A donor with 45 nuclei, in a field

An electron spin 1/2 has H = 400 Sᶻ + Σ A S·I (model values, MHz) with 1 × ²⁰⁹Bi (I = 9/2, A = 60), 2 × ²⁹Si (I = 1/2, A = 40), 6 × ²⁹Si (I = 1/2, A = 15), 12 × ²⁹Si (I = 1/2, A = 4) and 24 × ²⁹Si (I = 1/2, A = 3). Bound the lowest energy E at M = Sᶻ + Σ Iᶻ = −11, 0 and 13.

Bounds are rounded outwards (lower ones down, upper ones up), and the pieces' minima and the coefficients in Hψ/ψ are rounded down. Gains and percentages come from the printed bounds.

A star of bonds has no sign problem, so by Perron–Frobenius each group's total spin K is maximal in the lowest state, K = (9/2, 1, 3, 6, 12). Give each a piece A S·K + βSᶻ − μm, with m = Sᶻ + Kᶻ. These sum to H − μM if Σβ = 400 + 4μ, and then E ≥ μM + the sum of their minima. Their lower Breit–Rabi levels are −A/4 − μm − ½√(A²(K+½)² + 2Aβm + β²), or AK/2 ± β/2 − μm in the stretched states m = ±(K+½). With μ = 0, β = (210, 121, 54, 13, 2) gives E ≥ −257.333 − 85.963 − 53.051 − 19.822 − 20.424 = −436.593 at every M.

Barta's bound is E ≥ min Hψ/ψ for any ψ > 0, with the off-diagonal elements made negative. View a group as 2K qubits with n up, and take ψ = Π zⁿ. To the diagonal energy, flip-flops add −Σ|A|z(2K − n)/2 with the electron up, and −Σ|A|n/(2z) with it down.

M = −11. The basis state Sᶻ = −1/2, Kᶻ = (9/2, 1, 2, −6, −12) gives E ≤ −(400 + 60×9/2 + 40×1 + 15×2 − 4×6 − 3×12)/2 = −340. With μ = −5.6 the minima are:
  A = 60, β = 126, at m = 4: −15 + 22.4 − ½√(300² + 60480 + 126²) ≥ −196.534
  A = 40, β = 96, at m = 1/2: −10 + 2.8 − ½√(60² + 3840 + 96²) ≥ −71.730
  A = 15, β = 80, at m = 1/2: −3.75 + 2.8 − ½√(52.5² + 1200 + 80²) ≥ −51.833
  A = 4, β = 32, at m = −13/2 (stretched): 12 − 16 − 36.4 ≥ −40.400
  A = 3, β = 43.6, at m = −25/2 (stretched): 18 − 21.8 − 70 ≥ −73.800
So E ≥ −196.534 − 71.730 − 51.833 − 40.400 − 73.800 + 61.6 = −372.697. With z = (1.6, 1.6, 1.4, 0.19, 0.13), Hψ/ψ is at least:
  electron up, Σn = 15: −575.74 + 78n₁ + 52n₂ + 18n₃ + 2.38n₄ + 1.695n₅, least at (0, 0, 0, 0, 15): −550.315
  electron down, Σn = 16: 7.5 − 48.75n₁ − 32.5n₂ − 12.858n₃ − 12.527n₄ − 13.039n₅, least at (9, 2, 0, 0, 5): −561.445
So E ≥ −561.445 by Barta. Diagonalizing 3312 states certifies [−355.097, −355.096], with ⟨Kᶻ⟩ ≈ (4.41, 0.98, 2.04, −5.98, −11.98).

M = 0. The basis state Sᶻ = −1/2, Kᶻ = (9/2, 1, 3, 4, −12) gives E ≤ −(400 + 60×9/2 + 40×1 + 15×3 + 4×4 − 3×12)/2 = −367.5. With μ = −1.9 the minima are:
  A = 60, β = 125, at m = 4: −15 + 7.6 − ½√(300² + 60000 + 125²) ≥ −210.886
  A = 40, β = 93.4, at m = 1/2: −10 + 0.95 − ½√(60² + 3736 + 93.4²) ≥ −72.414
  A = 15, β = 37, at m = 5/2: −3.75 + 4.75 − ½√(52.5² + 2775 + 37²) ≥ −40.534
  A = 4, β = 55, at m = −1/2: −1 − 0.95 − ½√(26² − 220 + 55²) ≥ −31.450
  A = 3, β = 82, at m = −15/2: −0.75 − 14.25 − ½√(37.5² − 3690 + 82²) ≥ −48.318
So E ≥ −210.886 − 72.414 − 40.534 − 31.450 − 48.318 = −403.602. With z = (1.67, 1.67, 1.67, 1.67, 1), Hψ/ψ is at least:
  electron up, Σn = 26: −676.43 + 80.1n₁ + 53.4n₂ + 20.025n₃ + 5.34n₄ + 3n₅, least at (0, 0, 0, 2, 24): −593.75
  electron down, Σn = 27: 7.5 − 47.965n₁ − 31.977n₂ − 11.992n₃ − 3.198n₄ − 3n₅, least at (9, 2, 6, 10, 0): −592.071
So E ≥ −593.75 by Barta. Diagonalizing 5420 states certifies [−380.907, −380.906], with ⟨Kᶻ⟩ ≈ (4.46, 0.99, 2.97, 3.26, −11.20).

M = 13. The basis state Sᶻ = −1/2, Kᶻ = (9/2, 1, 3, 6, −1) gives E ≤ −(400 + 60×9/2 + 40×1 + 15×3 + 4×6 − 3×1)/2 = −388. With μ = −1.3 the minima are:
  A = 60, β = 145, at m = 4: −15 + 5.2 − ½√(300² + 69600 + 145²) ≥ −222.300
  A = 40, β = 100.8, at m = 1/2: −10 + 0.65 − ½√(60² + 4032 + 100.8²) ≥ −76.045
  A = 15, β = 41, at m = 5/2: −3.75 + 3.25 − ½√(52.5² + 3075 + 41²) ≥ −43.837
  A = 4, β = 33, at m = 7/2: −1 + 4.55 − ½√(26² + 924 + 33²) ≥ −22.378
  A = 3, β = 75, at m = 3/2: −0.75 + 1.95 − ½√(37.5² + 675 + 75²) ≥ −42.693
So E ≥ −222.300 − 76.045 − 43.837 − 22.378 − 42.693 − 16.9 = −424.153. With z = (1.9, 1.9, 2.8, 13, 18), Hψ/ψ is at least:
  electron up, Σn = 39: −1682.5 + 87n₁ + 58n₂ + 28.5n₃ + 28n₄ + 28.5n₅, least at (0, 0, 6, 12, 21): −577
  electron down, Σn = 40: 7.5 − 45.79n₁ − 30.527n₂ − 10.179n₃ − 2.154n₄ − 1.584n₅, least at (9, 2, 6, 12, 11): −570.01
So E ≥ −577 by Barta. Diagonalizing 2534 states certifies [−401.326, −401.325], with ⟨Kᶻ⟩ ≈ (4.45, 0.99, 2.97, 5.42, −0.35).

Each bound's distance from the upper end of E's enclosure, relative to that end's gain below the basis state. The last two bounds optimize a log ψ that is quadratic in the n's:
M | gain | pieces | Barta | quadratic, lower | quadratic, upper
−11 | 15.096 | 117% | 1367% | −363.37 (55%) | −355.062 (0.23%)
0 | 13.406 | 169% | 1588% | −392.21 (84%) | −380.855 (0.38%)
13 | 13.325 | 171% | 1318% | −411.56 (77%) | −401.283 (0.32%)